Testing twelve moments of four fermion modes

The c are fermion operators, and n = c†c. Does any state have these means?
  (a) ⟨n₁⟩ = 0.85, ⟨n₂⟩ = 0.15, ⟨n₃⟩ = 0.4, ⟨n₄⟩ = 0.9, ⟨n₁n₄⟩ = 0.6, ⟨n₂n₃⟩ = 0.05, ⟨n₃n₄⟩ = 0.25, ⟨c†₁c₄⟩ = 0.05, ⟨c†₂c₃⟩ = 0.05, ⟨n₃c†₁c₄⟩ = −0.2, ⟨n₄c†₂c₃⟩ = −0.05, ⟨c†₁c†₃c₄c₂⟩ = −0.1
  (b) ⟨n₁⟩ = 0.84, ⟨n₂⟩ = 0.2, ⟨n₃⟩ = 0.64, ⟨n₄⟩ = 0.32, ⟨n₁n₄⟩ = 0.16, ⟨n₂n₃⟩ = 0, ⟨n₃n₄⟩ = 0, ⟨c†₁c₄⟩ = 0.08, ⟨c†₂c₃⟩ = 0.16, ⟨n₃c†₁c₄⟩ = 0, ⟨n₄c†₂c₃⟩ = −0.1, ⟨c†₁c†₃c₄c₂⟩ = −0.32
  (c) ⟨n₁⟩ = 1, ⟨n₂⟩ = 0.5, ⟨n₃⟩ = 0.2, ⟨n₄⟩ = 0.9, ⟨n₁n₄⟩ = 0.9, ⟨n₂n₃⟩ = 0.1, ⟨n₃n₄⟩ = 0.15, ⟨c†₁c₄⟩ = 0.2, ⟨c†₂c₃⟩ = 0.1, ⟨n₃c†₁c₄⟩ = −0.05, ⟨n₄c†₂c₃⟩ = −0.15, ⟨c†₁c†₃c₄c₂⟩ = −0.05
  (d) ⟨n₁⟩ = 0.8, ⟨n₂⟩ = 0.25, ⟨n₃⟩ = 0.15, ⟨n₄⟩ = 0.7, ⟨n₁n₄⟩ = 0.55, ⟨n₂n₃⟩ = 0.05, ⟨n₃n₄⟩ = 0.05, ⟨c†₁c₄⟩ = −0.25, ⟨c†₂c₃⟩ = 0, ⟨n₃c†₁c₄⟩ = 0.05, ⟨n₄c†₂c₃⟩ = 0, ⟨c†₁c†₃c₄c₂⟩ = −0.2

(a) For A = x₁·c†₃c₂ + x₂·n₃ + x₃·c†₄c₁ + x₄·n₄ with real x, every state has ⟨A†A⟩ = xᵀMx ≥ 0 (the G condition). Here Mᵢⱼ is the real part of ⟨Oᵢ†Oⱼ⟩, for the operators O in A. The given means are real, so the adjoint of each operator has the same mean:
  M₁₁ = ⟨n₂⟩ − ⟨n₂n₃⟩; M₁₂ = ⟨c†₂c₃⟩; M₁₃ = −⟨c†₁c†₃c₄c₂⟩; M₁₄ = ⟨n₄c†₂c₃⟩
  M₂₂ = ⟨n₃⟩; M₂₃ = ⟨n₃c†₁c₄⟩; M₂₄ = ⟨n₃n₄⟩
  M₃₃ = ⟨n₁⟩ − ⟨n₁n₄⟩; M₃₄ = ⟨c†₁c₄⟩
  M₄₄ = ⟨n₄⟩
With the given numbers, M = [[0.1, 0.05, 0.1, −0.05], [0.05, 0.4, −0.2, 0.25], [0.1, −0.2, 0.25, 0.05], [−0.05, 0.25, 0.05, 0.9]]. No principal 2 × 2 minor is negative. Completing squares,
  20xᵀMx = (1/2)(2x₁ + x₂ + 2x₃ − x₄)² + (1/3)(−5x₂ + 3x₃ + 2x₄)² + (1/582)(53x₂ + 97x₄)² − (549/97)x₂².

The squared forms are independent, so a negative coefficient makes xᵀMx negative for some x, and no state has these means. For example, A = −2n₃ + n₄ + 2c†₃c₂ − 2c†₄c₁ demands 4⟨n₁⟩ + 4⟨n₂⟩ + 4⟨n₃⟩ + ⟨n₄⟩ − 4⟨c†₁c₄⟩ − 8⟨c†₂c₃⟩ − 4⟨n₁n₄⟩ − 4⟨n₂n₃⟩ − 4⟨n₃n₄⟩ + 8⟨n₃c†₁c₄⟩ + 4⟨n₄c†₂c₃⟩ + 8⟨c†₁c†₃c₄c₂⟩ ≥ 0, but 4·0.85 + 4·0.15 + 4·0.4 + 0.9 − 4·0.05 − 8·0.05 − 4·0.6 − 4·0.05 − 4·0.25 + 8·(−0.2) + 4·(−0.05) + 8·(−0.1) = −0.3.

(b) With the given numbers, M = [[0.2, 0.16, 0.32, −0.1], [0.16, 0.64, 0, 0], [0.32, 0, 0.68, 0.08], [−0.1, 0, 0.08, 0.32]]. Completing squares,
  50xᵀMx = 2(x₁ + 4x₂)² + (1/8)(8x₁ + 16x₃ − 5x₄)² + 2(x₃ + 7x₄)² − (681/8)x₄².

No state has these means: A = n₄ + 2c†₃c₂ − c†₄c₁ demands ⟨n₁⟩ + 4⟨n₂⟩ + ⟨n₄⟩ − 2⟨c†₁c₄⟩ − ⟨n₁n₄⟩ − 4⟨n₂n₃⟩ + 4⟨n₄c†₂c₃⟩ + 4⟨c†₁c†₃c₄c₂⟩ ≥ 0, but 0.84 + 4·0.2 + 0.32 − 2·0.08 − 0.16 + 4·(−0.1) + 4·(−0.32) = −0.04.

(c) With the given numbers, M = [[0.4, 0.1, 0.05, −0.15], [0.1, 0.2, −0.05, 0.15], [0.05, −0.05, 0.1, 0.2], [−0.15, 0.15, 0.2, 0.9]]. Completing squares,
  20xᵀMx = (1/2)(x₁ − x₂ + 2x₃ + 4x₄)² + (5/2)(−x₁ + x₂ + 2x₄)² + 5(x₁ + x₂)² − 4x₂².

No state has these means: A = −n₃ + n₄ + c†₃c₂ − 2c†₄c₁ demands 4⟨n₁⟩ + ⟨n₂⟩ + ⟨n₃⟩ + ⟨n₄⟩ − 4⟨c†₁c₄⟩ − 2⟨c†₂c₃⟩ − 4⟨n₁n₄⟩ − ⟨n₂n₃⟩ − 2⟨n₃n₄⟩ + 4⟨n₃c†₁c₄⟩ + 2⟨n₄c†₂c₃⟩ + 4⟨c†₁c†₃c₄c₂⟩ ≥ 0, but 4 + 0.5 + 0.2 + 0.9 − 4·0.2 − 2·0.1 − 4·0.9 − 0.1 − 2·0.15 + 4·(−0.05) + 2·(−0.15) + 4·(−0.05) = −0.1.

(d) With the given numbers, M = [[0.2, 0, 0.2, 0], [0, 0.15, 0.05, 0.05], [0.2, 0.05, 0.25, −0.25], [0, 0.05, −0.25, 0.7]]. Completing squares,
  20xᵀMx = 4(x₁ + x₃)² + (x₂ + x₃ − 5x₄)² + 2(x₂ + 3x₄)² − 29x₄².

No state has these means: A = n₃ − n₄ + c†₃c₂ − 2c†₄c₁ demands 4⟨n₁⟩ + ⟨n₂⟩ + ⟨n₃⟩ + ⟨n₄⟩ + 4⟨c†₁c₄⟩ + 2⟨c†₂c₃⟩ − 4⟨n₁n₄⟩ − ⟨n₂n₃⟩ − 2⟨n₃n₄⟩ − 4⟨n₃c†₁c₄⟩ − 2⟨n₄c†₂c₃⟩ + 4⟨c†₁c†₃c₄c₂⟩ ≥ 0, but 4·0.8 + 0.25 + 0.15 + 0.7 + 4·(−0.25) − 4·0.55 − 0.05 − 2·0.05 − 4·0.05 + 4·(−0.2) = −0.05.